Bounding H² instead of H: eight Majorana fermions with six couplings

The γᵢ are Hermitian, with γᵢγⱼ + γⱼγᵢ = 2δᵢⱼ, and act on 16 states, of both fermion parities. A string is a Hermitian product such as iγ₁γ₂, and squares to 1. Enclose the lowest eigenvalue E₀ of
  (a) H = γ₁γ₂γ₄γ₅ + γ₁γ₃γ₄γ₆ + γ₂γ₃γ₄γ₆ + γ₂γ₃γ₄γ₇ − 2γ₂γ₄γ₆γ₇ − γ₃γ₆γ₇γ₈
  (b) H = γ₁γ₂γ₄γ₅ − γ₁γ₃γ₄γ₆ − γ₂γ₃γ₄γ₆ + γ₂γ₃γ₄γ₇ + γ₂γ₄γ₆γ₇ + γ₃γ₆γ₇γ₈

Bounds are rounded outwards (lower ones down, upper ones up). Percentages come from the rounded numbers as printed.

(a) A sum Σ aP of mutually anticommuting strings squares to Σ a², so it is at least −√(Σ a²). Splitting the terms into such groups,
  γ₂γ₃γ₄γ₆ + γ₂γ₃γ₄γ₇ − 2γ₂γ₄γ₆γ₇ ≥ −√(1 + 1 + 4) = −√6
  γ₁γ₂γ₄γ₅ + γ₁γ₃γ₄γ₆ − γ₃γ₆γ₇γ₈ ≥ −3 (term by term)
and E₀ ≥ −3 − √6 ≥ −5.4495.

In H², only commuting pairs leave cross terms:
  2(γ₁γ₂γ₄γ₅)(γ₁γ₃γ₄γ₆) = 2γ₂γ₃γ₅γ₆
  2(γ₁γ₂γ₄γ₅)(γ₂γ₃γ₄γ₆) = −2γ₁γ₃γ₅γ₆
  2(γ₁γ₂γ₄γ₅)(γ₂γ₃γ₄γ₇) = −2γ₁γ₃γ₅γ₇
  2(γ₁γ₂γ₄γ₅)(−2γ₂γ₄γ₆γ₇) = 4γ₁γ₅γ₆γ₇
  2(γ₁γ₂γ₄γ₅)(−γ₃γ₆γ₇γ₈) = −2γ₁γ₂γ₃γ₄γ₅γ₆γ₇γ₈
  2(γ₁γ₃γ₄γ₆)(γ₂γ₃γ₄γ₇) = 2γ₁γ₂γ₆γ₇
  2(γ₁γ₃γ₄γ₆)(−2γ₂γ₄γ₆γ₇) = −4γ₁γ₂γ₃γ₇
  2(γ₁γ₃γ₄γ₆)(−γ₃γ₆γ₇γ₈) = −2γ₁γ₄γ₇γ₈
  2(γ₂γ₃γ₄γ₆)(−γ₃γ₆γ₇γ₈) = −2γ₂γ₄γ₇γ₈
  2(γ₂γ₃γ₄γ₇)(−γ₃γ₆γ₇γ₈) = 2γ₂γ₄γ₆γ₈
  2(−2γ₂γ₄γ₆γ₇)(−γ₃γ₆γ₇γ₈) = 4γ₂γ₃γ₄γ₈
So H² = 9 + 2γ₂γ₃γ₅γ₆ − 2γ₁γ₃γ₅γ₆ − 2γ₁γ₃γ₅γ₇ + 4γ₁γ₅γ₆γ₇ − 2γ₁γ₂γ₃γ₄γ₅γ₆γ₇γ₈ + 2γ₁γ₂γ₆γ₇ − 4γ₁γ₂γ₃γ₇ − 2γ₁γ₄γ₇γ₈ − 2γ₂γ₄γ₇γ₈ + 2γ₂γ₄γ₆γ₈ + 4γ₂γ₃γ₄γ₈.

Grouping again,
  −2γ₁γ₃γ₅γ₆ − 2γ₁γ₃γ₅γ₇ + 4γ₁γ₅γ₆γ₇ ≤ √(4 + 4 + 16) = 2√6
  −4γ₁γ₂γ₃γ₇ + 2γ₁γ₂γ₆γ₇ ≤ √(16 + 4) = 2√5
  4γ₂γ₃γ₄γ₈ + 2γ₂γ₄γ₆γ₈ − 2γ₂γ₄γ₇γ₈ ≤ √(16 + 4 + 4) = 2√6
  2γ₂γ₃γ₅γ₆ − 2γ₁γ₄γ₇γ₈ − 2γ₁γ₂γ₃γ₄γ₅γ₆γ₇γ₈ ≤ 6 (term by term)
Thus H² ≤ 15 + 2√5 + 4√6 and E₀ ≥ −5.4102.

For an upper bound, start from the state with γ₁γ₂γ₄γ₅ = γ₁γ₃γ₄γ₆ = −1, γ₂γ₄γ₆γ₇ = γ₃γ₆γ₇γ₈ = 1. With c = cos θ and s = sin θ, U = exp(iθG/2) has U†PU = cP + i·sPG if P anticommutes with G. Apply U in turn for
  G = iγ₃γ₆, c₁ = 15/17, s₁ = −8/17
  G = iγ₁γ₂, c₂ = 24/25, s₂ = 7/25
Only products of the fixed strings have nonzero means in the starting state, so ⟨γ₁γ₂γ₄γ₅⟩ = −1, ⟨γ₁γ₃γ₄γ₆⟩ = −c₂ = −24/25, ⟨γ₂γ₃γ₄γ₆⟩ = −s₂ = −7/25, ⟨γ₂γ₃γ₄γ₇⟩ = s₁c₂ = −192/425, ⟨γ₂γ₄γ₆γ₇⟩ = c₁c₂ = 72/85, ⟨γ₃γ₆γ₇γ₈⟩ = 1. This gives ⟨H⟩ = −1 − 24/25 − 7/25 − 192/425 − 2·(72/85) − 1 = −2289/425 ≤ −5.3858.

Hence −5.4102 ≤ E₀ ≤ −5.3858, a gap of 0.45% of the trial energy's depth below the spectrum's mean (at 0). Numerically (uncertified) E₀ ≈ −5.3871, so the lower bound has 95% of the slack.

(b) Grouping the terms,
  −γ₂γ₃γ₄γ₆ + γ₂γ₃γ₄γ₇ + γ₂γ₄γ₆γ₇ ≥ −√(1 + 1 + 1) = −√3
  γ₁γ₂γ₄γ₅ − γ₁γ₃γ₄γ₆ + γ₃γ₆γ₇γ₈ ≥ −3 (term by term)
and E₀ ≥ −3 − √3 ≥ −4.7321.

The cross terms are
  2(γ₁γ₂γ₄γ₅)(−γ₁γ₃γ₄γ₆) = −2γ₂γ₃γ₅γ₆
  2(γ₁γ₂γ₄γ₅)(−γ₂γ₃γ₄γ₆) = 2γ₁γ₃γ₅γ₆
  2(γ₁γ₂γ₄γ₅)(γ₂γ₃γ₄γ₇) = −2γ₁γ₃γ₅γ₇
  2(γ₁γ₂γ₄γ₅)(γ₂γ₄γ₆γ₇) = −2γ₁γ₅γ₆γ₇
  2(γ₁γ₂γ₄γ₅)(γ₃γ₆γ₇γ₈) = 2γ₁γ₂γ₃γ₄γ₅γ₆γ₇γ₈
  2(−γ₁γ₃γ₄γ₆)(γ₂γ₃γ₄γ₇) = −2γ₁γ₂γ₆γ₇
  2(−γ₁γ₃γ₄γ₆)(γ₂γ₄γ₆γ₇) = −2γ₁γ₂γ₃γ₇
  2(−γ₁γ₃γ₄γ₆)(γ₃γ₆γ₇γ₈) = −2γ₁γ₄γ₇γ₈
  2(−γ₂γ₃γ₄γ₆)(γ₃γ₆γ₇γ₈) = −2γ₂γ₄γ₇γ₈
  2(γ₂γ₃γ₄γ₇)(γ₃γ₆γ₇γ₈) = −2γ₂γ₄γ₆γ₈
  2(γ₂γ₄γ₆γ₇)(γ₃γ₆γ₇γ₈) = 2γ₂γ₃γ₄γ₈
So H² = 6 − 2γ₂γ₃γ₅γ₆ + 2γ₁γ₃γ₅γ₆ − 2γ₁γ₃γ₅γ₇ − 2γ₁γ₅γ₆γ₇ + 2γ₁γ₂γ₃γ₄γ₅γ₆γ₇γ₈ − 2γ₁γ₂γ₆γ₇ − 2γ₁γ₂γ₃γ₇ − 2γ₁γ₄γ₇γ₈ − 2γ₂γ₄γ₇γ₈ − 2γ₂γ₄γ₆γ₈ + 2γ₂γ₃γ₄γ₈.

Grouping again,
  2γ₁γ₃γ₅γ₆ − 2γ₁γ₃γ₅γ₇ − 2γ₁γ₅γ₆γ₇ ≤ √(4 + 4 + 4) = 2√3
  −2γ₁γ₂γ₃γ₇ − 2γ₁γ₂γ₆γ₇ ≤ √(4 + 4) = 2√2
  2γ₂γ₃γ₄γ₈ − 2γ₂γ₄γ₆γ₈ − 2γ₂γ₄γ₇γ₈ ≤ √(4 + 4 + 4) = 2√3
  −2γ₂γ₃γ₅γ₆ − 2γ₁γ₄γ₇γ₈ + 2γ₁γ₂γ₃γ₄γ₅γ₆γ₇γ₈ ≤ 6 (term by term)
Thus H² ≤ 12 + 2√2 + 4√3 and E₀ ≥ −4.6645.

For an upper bound, start from the state with γ₁γ₂γ₄γ₅ = γ₂γ₄γ₆γ₇ = γ₃γ₆γ₇γ₈ = −1, γ₁γ₃γ₄γ₆ = 1. Apply U in turn for
  G = iγ₃γ₆, c₁ = 21/29, s₁ = 20/29
  G = iγ₁γ₂, c₂ = 12/13, s₂ = 5/13
Then ⟨γ₁γ₂γ₄γ₅⟩ = ⟨γ₃γ₆γ₇γ₈⟩ = −1, ⟨γ₁γ₃γ₄γ₆⟩ = c₂ = 12/13, ⟨γ₂γ₃γ₄γ₆⟩ = s₂ = 5/13, ⟨γ₂γ₃γ₄γ₇⟩ = −s₁c₂ = −240/377, ⟨γ₂γ₄γ₆γ₇⟩ = −c₁c₂ = −252/377. This gives ⟨H⟩ = −1 − 12/13 − 5/13 − 240/377 − 252/377 − 1 = −1739/377 ≤ −4.6127.

Hence −4.6645 ≤ E₀ ≤ −4.6127, a gap of 1.1% of the trial energy's depth below the spectrum's mean (at 0). Numerically E₀ ≈ −4.6131, so the lower bound has over 99% of the slack.